Density-matrix bounds for GeS₂ as S1–Ge–S2 bends, (8e, 6o)

The model geometry is linear, with these bond lengths in Å: each Ge–S 2.00. From there the angle S1–Ge–S2 is set to θ = 90°, 105°, 120°, 135°, 150°, 165° and 180°. At each point H is the Coulomb Hamiltonian of 8 electrons in the 6 natural orbitals of a ¹A₁ CASSCF/cc-pVDZ solution, with 28 inner orbitals (13 a₁, 2 a₂, 4 b₁, 9 b₂) kept full. This finite model is defined by its integrals in double precision, and its lower bounds say nothing about the continuum.

Orbitals at 165° (C2v labels; main atomic weights):
1 (b₁): π(Ge–S); S 3p 66%, Ge 4p 33%
2 (a₁): mixed; S 3p 51%, Ge 4s 28%
3 (a₂): nonbonding π; S 3p 98%
4 (b₂): σ(Ge–S); S 3p 83%, Ge 4p 13%
5 (a₁): σ*(Ge–S); S 3p 46%, Ge 4p 29%
6 (b₁): π*(Ge–S); Ge 4p 65%, S 3p 33%

E(θ) is H's lowest singlet eigenvalue, in millihartree (mEh) from −2870.434 hartree. The correlation energy will mean its depth below the restricted Hartree–Fock solution of H that is reached from Φ, the closed-shell determinant of these orbitals with most weight in that state. How do the lower bounds hold up along this path, and do MP2 or coupled cluster fall below them?

Energy bounds are rounded outwards (lower ones down, upper ones up), and MP2, CCSD and CCSD(T) energies towards E. The bounds' gaps, and the percentages that follow, come from the printed numbers.

⟨H⟩ is linear in the one- and two-electron density matrices (the moments), so its minimum under conditions that every state obeys is a lower bound, here certified in interval arithmetic. The minimizing moments are called the optimum. With annihilators a, occupations n = a†a and their total N, ⟨B†B⟩ ≥ 0 for any linear combination B of monomials aa (D), a†a† (Q) or a†a (G). For aaa (T1) or a†aa (T2), the three-electron terms cancel in ⟨B†B + BB†⟩ ≥ 0. The moments are spin-invariant, and obey the sum rules ⟨X(N − 8)⟩ = ⟨XS_z⟩ = 0 for X = 1 or a†a.

Full CI gives the trial state Ψ (¹A₁), which is numerically exact, so the gaps below are the lower bounds' own slack.
θ | natural occupations | weight of Φ | correlation energy | E ≤
90° | 2.00 1.99 1.95 1.67 0.33 0.06 | 0.81 | 78.8 | 38.026
105° | 1.97 1.95 1.94 1.82 0.23 0.09 | 0.85 | 69.8 | 28.503
120° | 1.97 1.95 1.95 1.90 0.14 0.08 | 0.90 | 59.4 | −4.269
135° | 1.97 1.96 1.96 1.93 0.10 0.07 | 0.92 | 52.3 | −24.821
150° | 1.98 1.97 1.96 1.95 0.08 0.06 | 0.93 | 46.4 | −37.369
165° | 1.98 1.97 1.97 1.96 0.06 0.06 | 0.94 | 41.6 | −43.510
180° | 1.98 1.98 1.97 1.97 0.05 0.05 | 0.95 | 38.0 | −43.688

Lower bounds, with each gap as a share of the correlation energy:
θ | DQ | DQG | DQG+T1 | DQG+T1+T2
90° | −21.1 (75%) | 34.81 (4.1%) | 35.85 (2.8%) | 37.884 (0.18%)
105° | −64.9 (134%) | 22.69 (8.3%) | 23.80 (6.7%) | 28.161 (0.49%)
120° | −91.4 (147%) | −8.94 (7.9%) | −8.04 (6.3%) | −4.482 (0.36%)
135° | −104.0 (151%) | −28.70 (7.4%) | −27.95 (6.0%) | −24.970 (0.28%)
150° | −109.3 (155%) | −40.67 (7.1%) | −40.00 (5.7%) | −37.480 (0.24%)
165° | −109.4 (158%) | −46.38 (6.9%) | −45.79 (5.5%) | −43.594 (0.20%)
180° | −106.3 (165%) | −46.26 (6.8%) | −45.75 (5.4%) | −43.752 (0.17%)
mean seconds | 0.02 | 0.04 | 0.06 | 0.2

Next is the DQG optimum, uncertified. An eigenvalue is the least value of a condition's mean square over B with coefficients of norm 1 (– if above −10⁻⁵).
θ | DQG gap | largest difference from Ψ's occupations | T1 eigenvalue | T2 eigenvalue | gap closed by T1
90° | 3.216 | 0.043 | −0.0087 | −0.016 | 32%
105° | 5.813 | 0.027 | −0.012 | −0.026 | 19%
120° | 4.671 | 0.020 | −0.0084 | −0.020 | 19%
135° | 3.879 | 0.014 | −0.0069 | −0.015 | 19%
150° | 3.301 | 0.011 | −0.0056 | −0.012 | 20%
165° | 2.87 | 0.010 | −0.0051 | −0.0090 | 21%
180° | 2.572 | 0.0081 | −0.0042 | −0.0073 | 20%

At 90°, Ψ has the leading weights |222200⟩ 0.811, |222020⟩ 0.155, |220202⟩ 0.018 (digits are occupations of that point's natural orbitals, in order). The DQG optimum violates T2, for example on orbitals 3 [on Ge], 5 [nonbonding] and 6 [π*(Ge–S)]. For B = a†₅↓a₆↑a₃↑ (braces are anticommutators), {B†, B} = n₃↑(1−n₅↓)n₆↑ + (1−n₃↑)n₅↓(1−n₆↑) = n₅↓ − n₃↑n₅↓ + n₃↑n₆↑ − n₅↓n₆↑ has the mean 0.003 in Ψ, but −0.010 in that optimum. Alone, this inequality, the better of two tried, gives E ≥ 35.28, closing 15% of the gap.

At 105°, where the DQG gap is largest in mEh, Ψ has the leading weights |222200⟩ 0.849, |222020⟩ 0.064, |212111⟩ 0.030. The DQG optimum violates T2, for example on orbitals 2 [nonbonding π], 3 [in-plane π(Ge–S)] and 6 [π*(Ge–S)]. Take B₁ = a†₃↓a₃↑a₂↑ and B₂ = a†₆↓a₆↑a₂↑.
rounded mean of | Ψ | DQG
{B₁†, B₁} = n₂↑n₃↑(1−n₃↓) + (1−n₂↑)(1−n₃↑)n₃↓ = n₃↓ + n₂↑n₃↑ − n₂↑n₃↓ − n₃↑n₃↓ | 0.0111 | 0.0060
{B₂†, B₂} = n₂↑n₆↑(1−n₆↓) + (1−n₂↑)(1−n₆↑)n₆↓ | 0.0095 | −0.0008
{B₁†, B₂} = [n₂↑ + (1−n₂↑)]a†₃↑a†₆↓a₆↑a₃↓ = a†₃↑a†₆↓a₆↑a₃↓ | 0.0031 | 0.0052
The last column's −0.0008 for B₂ is already impossible, and the cross term makes it worse. For B = B₁ − B₂, ⟨B†B + BB†⟩ = 0.0060 − 0.0008 − 2×0.0052 = −0.0052, against 0.0144 in Ψ. Alone, this 2×2 block gives E ≥ 22.78, closing 1.5% of the gap.

That optimum also violates T1, for example on orbitals 2 [nonbonding π], 3, 4 [in-plane π(Ge–S)], 5 [in-plane π*(Ge–S)] and 6 [π*(Ge–S)]. Take B₁ = a₄↑a₃↑a₂↓, B₂ = a₆↓a₅↑a₃↑ and B₃ = a₆↑a₅↑a₃↓, with {B₁†, B₃} = 0.
rounded mean of | Ψ | DQG
{B₁†, B₁} = n₂↓n₃↑n₄↑ + (1−n₂↓)(1−n₃↑)(1−n₄↑) = 1 − n₂↓ − n₃↑ − n₄↑ + n₂↓n₃↑ + n₂↓n₄↑ + n₃↑n₄↑ | 0.8710 | 0.8626
{B₂†, B₂} = n₃↑n₅↑n₆↓ + (1−n₃↑)(1−n₅↑)(1−n₆↓) | 0.0149 | 0.0097
{B₃†, B₃} = n₃↓n₅↑n₆↑ + (1−n₃↓)(1−n₅↑)(1−n₆↑) | 0.0161 | 0.0096
{B₁†, B₂} = −[n₃↑ + (1−n₃↑)]a†₂↓a†₄↑a₆↓a₅↑ = −a†₂↓a†₄↑a₆↓a₅↑ | −0.0829 | −0.0865
{B₂†, B₃} = [n₅↑ + (1−n₅↑)]a†₃↑a†₆↓a₆↑a₃↓ = a†₃↑a†₆↓a₆↑a₃↓ | 0.0031 | 0.0052
For B = B₁ + 8B₂ − 4B₃, the last column gives ⟨B†B + BB†⟩ = 0.8626 + 64×0.0097 + 16×0.0096 − 16×0.0865 − 64×0.0052 = −0.0798, against 0.5574 in Ψ. Alone, this 3×3 block gains next to nothing.

At 165°, Ψ has the leading weights |222200⟩ 0.944, |221111⟩ 0.018, |112211⟩ 0.0080. The DQG optimum violates T2, for example on orbitals 1 [π(Ge–S)], 2 [mixed], 5 [σ*(Ge–S)] and 6 [π*(Ge–S)]. Take B₁ = a†₁↓a₆↓a₂↑ and B₂ = a†₂↓a₅↓a₂↑.
rounded mean of | Ψ | DQG
{B₁†, B₁} = (1−n₁↓)n₂↑n₆↓ + n₁↓(1−n₂↑)(1−n₆↓) = n₁↓ − n₁↓n₂↑ − n₁↓n₆↓ + n₂↑n₆↓ | 0.0152 | 0.0148
{B₂†, B₂} = n₂↑(1−n₂↓)n₅↓ + (1−n₂↑)n₂↓(1−n₅↓) | 0.0084 | 0.0024
{B₁†, B₂} = −[n₂↑ + (1−n₂↑)]a†₂↓a†₆↓a₅↓a₁↓ = −a†₂↓a†₆↓a₅↓a₁↓ | 0.0084 | 0.0084
In the last column the cross term's size exceeds the Cauchy–Schwarz limit √(0.0148×0.0024) = 0.0060. For B = B₁ − 2B₂, ⟨B†B + BB†⟩ = 0.0148 + 4×0.0024 − 4×0.0084 = −0.0092, against 0.0152 in Ψ. Alone, this 2×2 block gives E ≥ −46.24, closing 4.9% of the gap.

That optimum also violates T1, for example on orbitals 2 [mixed], 3 [nonbonding π], 4 [σ(Ge–S)], 5 [σ*(Ge–S)] and 6 [π*(Ge–S)]. Take B₁ = a₄↑a₃↓a₂↑ and B₂ = a₆↓a₅↑a₂↑.
rounded mean of | Ψ | DQG
{B₁†, B₁} = n₂↑n₃↓n₄↑ + (1−n₂↑)(1−n₃↓)(1−n₄↑) = 1 − n₂↑ − n₃↓ − n₄↑ + n₂↑n₃↓ + n₂↑n₄↑ + n₃↓n₄↑ | 0.9582 | 0.9563
{B₂†, B₂} = n₂↑n₅↑n₆↓ + (1−n₂↑)(1−n₅↑)(1−n₆↓) | 0.0068 | 0.0036
{B₁†, B₂} = [n₂↑ + (1−n₂↑)]a†₃↓a†₄↑a₆↓a₅↑ = a†₃↓a†₄↑a₆↓a₅↑ | 0.0651 | 0.0646
In the last column the cross term's size exceeds the Cauchy–Schwarz limit √(0.9563×0.0036) = 0.0587. For B = B₁ − 12B₂, ⟨B†B + BB†⟩ = 0.9563 + 144×0.0036 − 24×0.0646 = −0.0757, against 0.3750 in Ψ. Alone, this 2×2 block gains next to nothing.

MP2, CCSD (iterated from the CISD amplitudes) and CCSD(T) are floating-point values for the same H, on the restricted Hartree–Fock solution that Φ relaxes to.
θ | HOMO–LUMO gap (hartree) | MP2 | CCSD | CCSD(T)
90° | 0.28 | 73.6 | 38.34 | 38.122
105° | 0.28 | 51.1 | 38.6 | 31.9
120° | 0.32 | 12.2 | 3.3 | −2.1
135° | 0.35 | −11.3 | −18.8 | −23.24
150° | 0.39 | −25.8 | −32.6 | −36.22
165° | 0.43 | −33.5 | −39.7 | −42.65
180° | 0.46 | −34.7 | −40.8 | −43.05
All the values shown lie above the upper bounds, and so above E.

One point's lower bound and another's upper bound enclose E(90°) − E(180°), which the trial energies put at 81.714.
conditions | at least | at most | width over that
DQG | 34.81 − (−43.688) = 78.498 | 38.026 − (−46.26) = 84.286 | 7.1%
DQG+T1 | 35.85 − (−43.688) = 79.538 | 38.026 − (−45.75) = 83.776 | 5.2%
DQG+T1+T2 | 37.884 − (−43.688) = 81.572 | 38.026 − (−43.752) = 81.778 | 0.25%
DQG+T1+T2 proves that 180° is the lowest of these points in this orbital space, whereas DQG+T1 cannot rule out 165°.